Boundary terms in a cluster bound for the Hubbard model on the chain of linked squares at n = 1

Spin-½ electrons move on an infinite one-dimensional lattice with sites A, B, C and D in each cell. Each cell's bonds, with the far end's cell offset in brackets, are of two types:
  α (in squares): A–B, A–C, B–D, C–D
  β (links): D–A(1)
Coordination numbers are 3 for A and D, and 2 for B and C.

  H = −Σ_bonds t T_ij + Σ_sites (U/2) q_i²,

with T_ij = Σ_σ (c†_iσ c_jσ + h.c.) and q_i = n_i − 1. Here t = 1 and U = 5. There is n = 1 electron per site, and e is the ground-state energy per site.

Take the cluster A0 B0 C0 D0 A1 B1, with sites numbered 1 to 6 in that order. Sites are named by position, so B1 is site B of cell 1. Which equalities between the means of equivalent operators raise its lower bound on e most, once the weights of H's own terms are optimized?

Bounds are rounded outwards (lower ones down, upper ones up). Gaps and percentages come from the printed numbers.

Averaging a ground state over the lattice's symmetries keeps its energy and gives equivalent terms equal means. The equivalent sites are A ~ D and B ~ C. So if a cluster operator h has the same total coefficient, for each type of term, as one cell of H, then 4e = ⟨h⟩, which is at least the lowest level λ of h over all sectors of particle number and Sᶻ. Particle–hole symmetry makes a chemical potential unnecessary. A cluster's means refer to the lowest state of h, or to a mixture if there are several. The cluster has the bonds α 12 13 24 34 56, β 45. Equal weights give
  h = −0.8(T_12 + T_13 + T_24 + T_34 + T_56) − T_45 + (5/3)(q_1² + q_2² + q_3² + q_4² + q_5² + q_6²),
and e ≥ −0.6768. The largest sector has 400 states. Some of the means that should agree are (uncertified)
  q_1² 0.156, q_4² 0.221, q_5² 0.217;
  q_2² 0.141, q_3² 0.141, q_6² 0.120;
  T_12 0.856, T_13 0.856, T_24 0.691, T_34 0.691, T_56 1.097.
The optimized weights round to
  h = −1.16(T_12 + T_13)/2 − 2.69(T_24 + T_34)/2 − 0.15 T_56 − T_45 − 0.01 q_1² + 4.19 q_4² + 0.82 q_5² + 5.03(q_2² + q_3²)/2 − 0.03 q_6².
With 0, 1, 2, … electrons the lowest levels are about 10.00, 4.39, 0.68, −1.20, −2.09, −2.357, −2.357, −2.357, −2.09, −1.20, 0.68, 4.39, 10.00. The proved minimum gives e ≥ −2.3567/4 ≥ −0.5892.

Upper bounds come from trial states. Uncorrelated sites, filled at random so as to minimize just the on-site terms, have energy 0. A Hartree–Fock state in a doubled cell (local spins up to 0.44, hardly any net spin) gives e ≤ −0.4557. Matrix-product states of bond dimension 16, 40 and 100 give e ≤ −0.5298, −0.5306 and −0.5309. A gap is the distance from a lower bound to −0.5309, relative to the energy 0.5309 gained over the uncorrelated sites.

If operators F and G are equivalent in the lattice, a multiple of F − G may be added to h, and the best one forces ⟨F⟩ = ⟨G⟩. We write S_i for the spin at i, X_ij = Σ_σ (c†_iσ c_jσ + h.c.)(n_i,−σ − ½), Y_ij = Σ_σ (c†_iσ c_jσ + h.c.)(n_i,−σ − n_j,−σ)² and S_ij = ½ c†_i σ c_j + h.c. (σ being the Pauli matrices). For the five types of operator whose means disagree most, among simple ones on up to three orbitals, imposing just the most violated relation gives
  S_1·S_23 − S_4·S_23, with mean 0.130: e ≥ −0.5836;
  S_5·S_46 − S_4·S_25, with mean 0.080: e ≥ −0.5860;
  Y_13 − Y_24, with mean 0.065: e ≥ −0.5857;
  S_3·S_4 − S_1·S_3, with mean 0.056: e ≥ −0.5880;
  X_64 − X_35, with mean 0.047: e ≥ −0.5867.
Each step below makes such trials and keeps the best, reoptimizing all coefficients. An arrow is a translation, and ~ another symmetry.
step | F | G | their sites | ⟨F⟩, ⟨G⟩ before | both after | lower bound | its rise as a share of the starting gap
1 | S_1·S_23 | S_4·S_23 | A0 B0 C0 ~ D0 B0 C0 | 0.056, −0.074 | −0.021 | −0.5836 | 10%
2 | X_64 | X_25 | B1 D0 ~ B0 A1 | 0.067, 0.006 | 0.028 | −0.5798 | 6.5%
3 | X_46 | X_53 | D0 B1 ~ A1 C0 | 0.036, −0.00004 | 0.024 | −0.5766 | 5.5%
4 | S_5·S_46 | S_4·S_25 | A1 D0 B1 ~ D0 B0 A1 | −0.130, −0.227 | −0.182 | −0.5725 | 7.0%
5 | Y_12 | Y_56 | A0 B0 → A1 B1 | 0.660, 0.582 | 0.644 | −0.5704 | 3.6%
6 | S_2·S_46 | S_6·S_25 | B0 D0 B1 ~ B1 B0 A1 | 0.110, −0.002 | 0.065 | −0.5682 | 3.8%
7 | S_5·S_46 | S_4·S_35 | A1 D0 B1 ~ D0 C0 A1 | −0.174, −0.231 | −0.197 | −0.5668 | 2.4%
8 | S_2·S_4 | S_1·S_2 | B0 D0 ~ A0 B0 | −0.263, −0.305 | −0.276 | −0.5662 | 1.0%
9 | S_3·S_5 | S_4·S_6 | C0 A1 ~ D0 B1 | 0.142, 0.113 | 0.137 | −0.5656 | 1.0%
10 | S_3·S_46 | S_6·S_35 | C0 D0 B1 ~ B1 C0 A1 | 0.121, 0.054 | 0.092 | −0.5647 | 1.5%
11 | S_1·S_2 | S_5·S_6 | A0 B0 → A1 B1 | −0.276, −0.336 | −0.283 | −0.5631 | 2.7%
12 | S_2·S_5 | S_4·S_6 | B0 A1 ~ D0 B1 | 0.139, 0.125 | 0.128 | −0.5625 | 1.0%

Optimizing the weights of H's terms imposes 8 relations and gives −0.5892. Whole families, with P_ij = c†_i↑ c†_i↓ c_j↓ c_j↑ + h.c. and R_kij = c†_k↑ c†_k↓ (c_i↓ c_j↑ + c_j↓ c_i↑) + h.c., add to that:
family | more relations | lower bound | share of that gap closed
+ S_k·S_ij | 8 | −0.5738 | 26%
+ Y_ij | 4 | −0.5818 | 13%
+ q_k² S_i·S_j | 24 | −0.5818 | 13%
+ X_ij | 6 | −0.5824 | 12%
+ q_k² T_ij | 16 | −0.5834 | 10%
+ S_i·S_j | 6 | −0.5855 | 6.3%
+ q_i² q_j² | 6 | −0.5860 | 5.5%
+ R_kij | 8 | −0.5867 | 4.3%
+ P_ij | 6 | −0.5870 | 3.8%
+ q_k T_ij | 8 | −0.5871 | 3.6%
+ q_i q_j | 6 | −0.5872 | 3.4%
+ the families on up to two orbitals together | 34 | −0.5649 | 42%
+ the families on up to three orbitals together | 98 | −0.5582 | 53%
The first eight families' largest mismatches at the optimized weights are S_1·S_23 0.056 against S_4·S_23 −0.074; Y_13 0.709 against Y_24 0.644; q_3² S_2·S_4 −0.014 against q_2² S_1·S_3 −0.030; X_64 0.065 against X_35 0.018; q_2² T_45 0.144 against q_6² T_45 0.111; S_3·S_4 −0.282 against S_1·S_3 −0.338; q_1² q_2² 0.072 against q_5² q_6² 0.065; R_123 0.122 against R_423 0.111.
The last row took 9 s from a warm start, and the twelve chosen relations reach 86% of its gain over their starting point.

The gap 0.0273 of the best bound splits among the terms of H by the difference of their uncertified means:
term | coefficient per site | mean in the bound | in the best trial state | part of the gap
q_i² on A and D | 1.25 | 0.2023 | 0.1681 | −0.0428
q_i² on B and C | 1.25 | 0.1335 | 0.1188 | −0.0184
T_ij on α bonds | −1 | 0.7418 | 0.7169 | 0.0249
T_ij on β bonds | −0.25 | 0.9448 | 0.6906 | 0.0636

Result: −0.5582 ≤ e ≤ −0.5309, a gap of 5.1%. The lower bound comes from adding the families on up to three orbitals together, by a separate certificate that is not shown. The best mean-field energy found, −0.4557, is too high by 0.0752 to 0.1025.